20 + 12 unequal charges on the sphere S² with the inverse-cube repulsion 1/r³

32 classical particles lie on the unit sphere in ℝ³: 20 of kind A with charge q = 1 and 12 of kind B with charge q = 2. A pair at chord distance r has the energy qq′ times 1/r³. Enclose the lowest total energy E₀.

Bounds are rounded outwards (lower ones down, upper ones up). Unless stated otherwise, gaps come from the printed bounds, and shares of the gap are rounded so that they add up.

With t = x·y = 1 − r²/2, two unit charges have f(t) = 1/(2 − 2t)^(3/2). The zonal polynomials of S² are P₁ = t, P₂ = (3t² − 1)/2, P₃ = (5t³ − 3t)/2, P₄ = (35t⁴ − 30t² + 3)/8, … By the addition theorem, Σ_ij z_i z_j P_k(t_ij) ≥ 0 for any weights z.

First take z = q. Then any h = Σ c_k P_k ≤ f with c₁, c₂, … ≥ 0 gives E₀ ≥ [1936c₀ − 68h(1)]/2, as Σq = 44 and Σq² = 68. That is the Delsarte–Yudin problem for M = 484/17 ≈ 28.471 equal particles. If their low multipoles vanished, a particle's partners would have Σ t^j = M⟨t^j⟩ − 1, with the uniform average ⟨t^j⟩, that is −1, 8.4902, −1, 4.6941, −1, 3.0672, … The best h of degree m touches f at the nodes t of their Gauss or Radau rule, with weights w, and proves 34 Σ w f. The table skips some m, and uses the unrounded t and w.
m | t (w) | f(t) | lower bound
1 | −0.036 (27.47) | 0.3351 | 312
2 | −1 (6.84), 0.283 (20.63) | 0.1250, 0.5823 | 437
3 | −0.596 (13.62), 0.514 (13.85) | 0.1754, 1.043 | 572
4 | −1 (3.01), −0.324 (13.91), 0.617 (10.56) | 0.1250, 0.2321, 1.493 | 658
5 | −0.788 (7.45), −0.057 (11.99), 0.690 (8.03) | 0.1479, 0.3255, 2.052 | 730.7
8 | −1 (0.88), −0.779 (5.13), −0.314 (7.79), 0.259 (8.05), 0.754 (5.62) | 0.1250, 0.1490, 0.2348, 0.5538, 2.891 | 796.1

A single h touches f at the same t for all pairs, whatever their charges. Instead give pairs of the kinds a and b their own h_ab = c_ab + Σ G_k[a, b] P_k ≤ f. If the matrices G_k are positive semidefinite, each multipole term T_k = ½ Σ_ij q_i q_j G_k[a_i, a_j] P_k(t_ij) is nonnegative, and E is a constant plus Σ_pairs qq′(f − h_ab) + Σ T_k. A certificate of degree 4, checked in interval arithmetic, is
h_AA = 0.9009 + 1.881 P₁ + 1.809 P₂ + 1.344 P₃ + 0.64 P₄
h_AB = 0.8819 + 1.723 P₁ + 1.588 P₂ + 1.093 P₃ + 0.471 P₄
h_BB = 0.8529 + 1.579 P₁ + 1.394 P₂ + 0.891 P₃ + 0.347 P₄
The G_k pass an exact positivity test, with determinants 0.0014, 2.0×10⁻⁶, 0.0029, 0.00024. The constant is qq′c_ab for each pair, less ½q² Σ_k G_k[a, a] for each particle:
E₀ ≥ 190 × 0.9009 + 480 × 0.8819 + 264 × 0.8529 − 10 × 5.674 − 24 × 4.211 = 661.8446.

Semidefinite programs give the best certificates. The middle columns are the dual optimum's nearest shell with at least 0.05 partners, as t (partners), and are uncertified.
degree | A around A | A around B | B around B | lower bound | seconds
1 | −0.012 (19) | −0.034 (20) | −0.058 (11) | 313 | 0.06
2 | 0.317 (13.67) | 0.286 (15.56) | 0.253 (7.98) | 438 | 0.1
4 | 0.661 (8.13) | 0.62 (6.8) | 0.576 (4.82) | 662 | 0.1
7 | 0.808 (3.6) | 0.755 (4.3) | 0.689 (2.56) | 810.5 | 0.2
10 | 0.82 (2.3) | 0.769 (5.08) | 0.699 (1.38) | 823.89 | 0.3
16 | 0.819 (2.08) | 0.771 (5.26) | 0.709 (1.01) | 825.35 | 0.7
24 | 0.819 (2.09) | 0.771 (5.25) | 0.708 (1.03) | 825.38 | 1.0

The best of 800 numerical descents (point group Cs) has its nearest pairs in these ranges (up to four in a row).
pairs | t (partners) | energy of all such pairs
A around A | 0.85 to 0.77 (3.4), 0.59 to 0.18 (6.2), 0.04 to −0.41 (5), −0.49 to −0.5 (0.3) | 224.462
A around B | 0.8 to 0.74 (3.33), 0.41 to 0.26 (3.67), 0.15 to 0.06 (1.67), −0.02 (0.17) | 393.587
B around B | 0.72 to 0.67 (2.67), 0.37 to 0.21 (3), 0.002 to −0.07 (1), −0.3 to −0.46 (2.33) | 211.613
So 825.38 ≤ E₀ ≤ 829.67. Relative to the upper bound, the gap is 4.0% with a single h of degree 8, and with matrices 62% at degree 1, 47% at 2, 20% at 4, 2.3% at 7, 0.70% at 10, 0.52% at 16 and 0.52% at 24.

From unrounded values, the last gap comes from f − h on AA pairs (24%), T₁ (21%), f − h on AB pairs (12%), T₂ (6%) and other terms, each no larger (37% in all). In the degree-24 certificate, the top eigenvectors of G₁, G₂, …, times the charges, weight a B 1.68, 1.58, 1.47, 1.34, 1.19, 1.01, 0.78, 0.46 times as much as an A, against the charge ratio 2.